Which solvable potential comes closest to the Tietz potential?

In the continuum in three dimensions, H = −½∇² + V(r) in atomic units, with V(r) = −20/(r(1 + 2r)²). With n radial nodes, bound the levels (n = 0, ℓ = 0), (n = 0, ℓ = 1), (n = 1, ℓ = 0) and (n = 2, ℓ = 0) by pointwise comparison with solvable potentials. Errors, in brackets, are relative to the binding energy.

Bounds are rounded outwards (lower ones down, upper ones up). Errors and the gap come from the printed numbers.

Let U be V plus the centrifugal term. If U − W ≥ c everywhere, min–max puts each level above c plus W's level, and U − W ≤ c puts it below. Each c is proved in interval arithmetic, for rounded parameters. Only some of the forms tried are listed. On each side the last is the best, leaving aside any that barely improves on a simpler one. Errors are measured from the middle of the node count's interval.

For n = 0, ℓ = 0, U = −20/(r(1 + 2r)²), and a validated node count gives −134.527 < E < −134.526.
- The Kratzer form, W = ½[s(s − 1)/r² − b/r], has the level ½[−b²/(2n + 2s)²]. With s = 0.91 and b = 33: W = −0.04095/r² − 16.5/r and U − W ≥ −0.2, tightest at r ≈ 0.024 and ∞. Adding ½[−(33/1.82)²] ≈ −164.4 gives E ≥ −165 (23%).
- The Eckart form, W = ½[s(s − 1)α²/sinh²(αr) − bα coth(αr)], has the level ½[−b²/(2n + 2s)² − α²(n + s)²] if b > 2α(n + s)². With α = 4.8, s = 1 and b = 40: W = −96 coth(4.8r) and U − W ≥ 76.238, tightest at r ≈ 0.10. Adding ½[−(40/2)² − 4.8²] ≈ −211.520 gives E ≥ −135.29 (0.57%).
- Coulomb, with s = 1 and b = 39: W = −19.5/r and U − W ≤ 59.44, tightest at r ≈ 0.052. Adding ½[−(39/2)²] ≈ −190.13 gives E ≤ −130.6 (2.9%).
- Eckart, with α = 3.4, s = 1 and b = 39.4: W = −66.98 coth(3.4r) and U − W ≤ 67.23, tightest at r ≈ 0.053. Adding ½[−(39.4/2)² − 3.4²] ≈ −199.825 gives E ≤ −132.5 (1.5%).
- From above, the search found no gain from moving s away from 1 in the Coulomb form.
The gap is 2.1%. This is how far the two best curves lie from U:
r | 0.015 | 0.034 | 0.069 | 0.12 | 0.2
probability inside r | 2% | 15% | 50% | 84% | 98%
Eckart, below | 2.60 | 1.50 | 0.32 | 0.07 | 1.73
Eckart, above | 9.55 | 0.95 | 0.32 | 2.45 | 5.02

For n = 0, ℓ = 1, U = −20/(r(1 + 2r)²) + 1/r², and a validated node count gives −6.723 < E < −6.722.
- Eckart, with α = 2.9, s = 1.9 and b = 32.5: W = 7.19055/sinh²(2.9r) − 47.125 coth(2.9r) and U − W ≥ 44.738, tightest at r ≈ 0.39. Adding ½[−(32.5/3.8)² − 5.51²] ≈ −51.754 gives E ≥ −7.02 (4.4%).
- Coulomb, with s = 2 and b = 28: W = 1/r² − 14/r and U − W ≤ 20.653, tightest at r ≈ 0.29. Adding ½[−(28/4)²] ≈ −24.500 gives E ≤ −3.84 (43%).
- Eckart, with α = 2.6, s = 2 and b = 34.4: W = 6.76/sinh²(2.6r) − 44.72 coth(2.6r) and U − W ≤ 44.802, tightest at r ≈ 0.22 and 6.1. Adding ½[−(34.4/4)² − 5.2²] ≈ −50.500 gives E ≤ −5.69 (15%).

For n = 1, ℓ = 0, U = −20/(r(1 + 2r)²), and a validated node count gives −9.857 < E < −9.856.
- Eckart, with α = 3.3, s = 0.99 and b = 38.8: W = −0.0539055/sinh²(3.3r) − 64.02 coth(3.3r) and U − W ≥ 58.381, tightest at r ≈ 0.36. Adding ½[−(38.8/3.98)² − 6.567²] ≈ −69.082 gives E ≥ −10.71 (8.7%).
- Coulomb, with s = 1 and b = 28.1: W = −14.05/r and U − W ≤ 20.829, tightest at r ≈ 0.28. Adding ½[−(28.1/4)²] ≈ −24.675 gives E ≤ −3.84 (61%).
- Eckart, with α = 2.5, s = 1 and b = 35.1: W = −43.875 coth(2.5r) and U − W ≤ 43.94, tightest at r ≈ 0.19 and ∞. Adding ½[−(35.1/4)² − 5²] ≈ −51.000 gives E ≤ −7.06 (28%).

For n = 2, ℓ = 0, U = −20/(r(1 + 2r)²), and a validated node count gives −0.3394 < E < −0.3393.
- Eckart, with α = 1.9, s = 0.94 and b = 35.7: W = −0.101802/sinh²(1.9r) − 33.915 coth(1.9r) and U − W ≥ 33.1921, tightest at r ≈ 1.2. Adding ½[−(35.7/5.88)² − 5.586²] ≈ −34.0328 gives E ≥ −0.841 (148%).
- The search found no useful upper bound of this kind.

By these comparisons, the step from (n = 1, ℓ = 0) up to (n = 0, ℓ = 1) is between 0.04 and 5.1, which proves their order.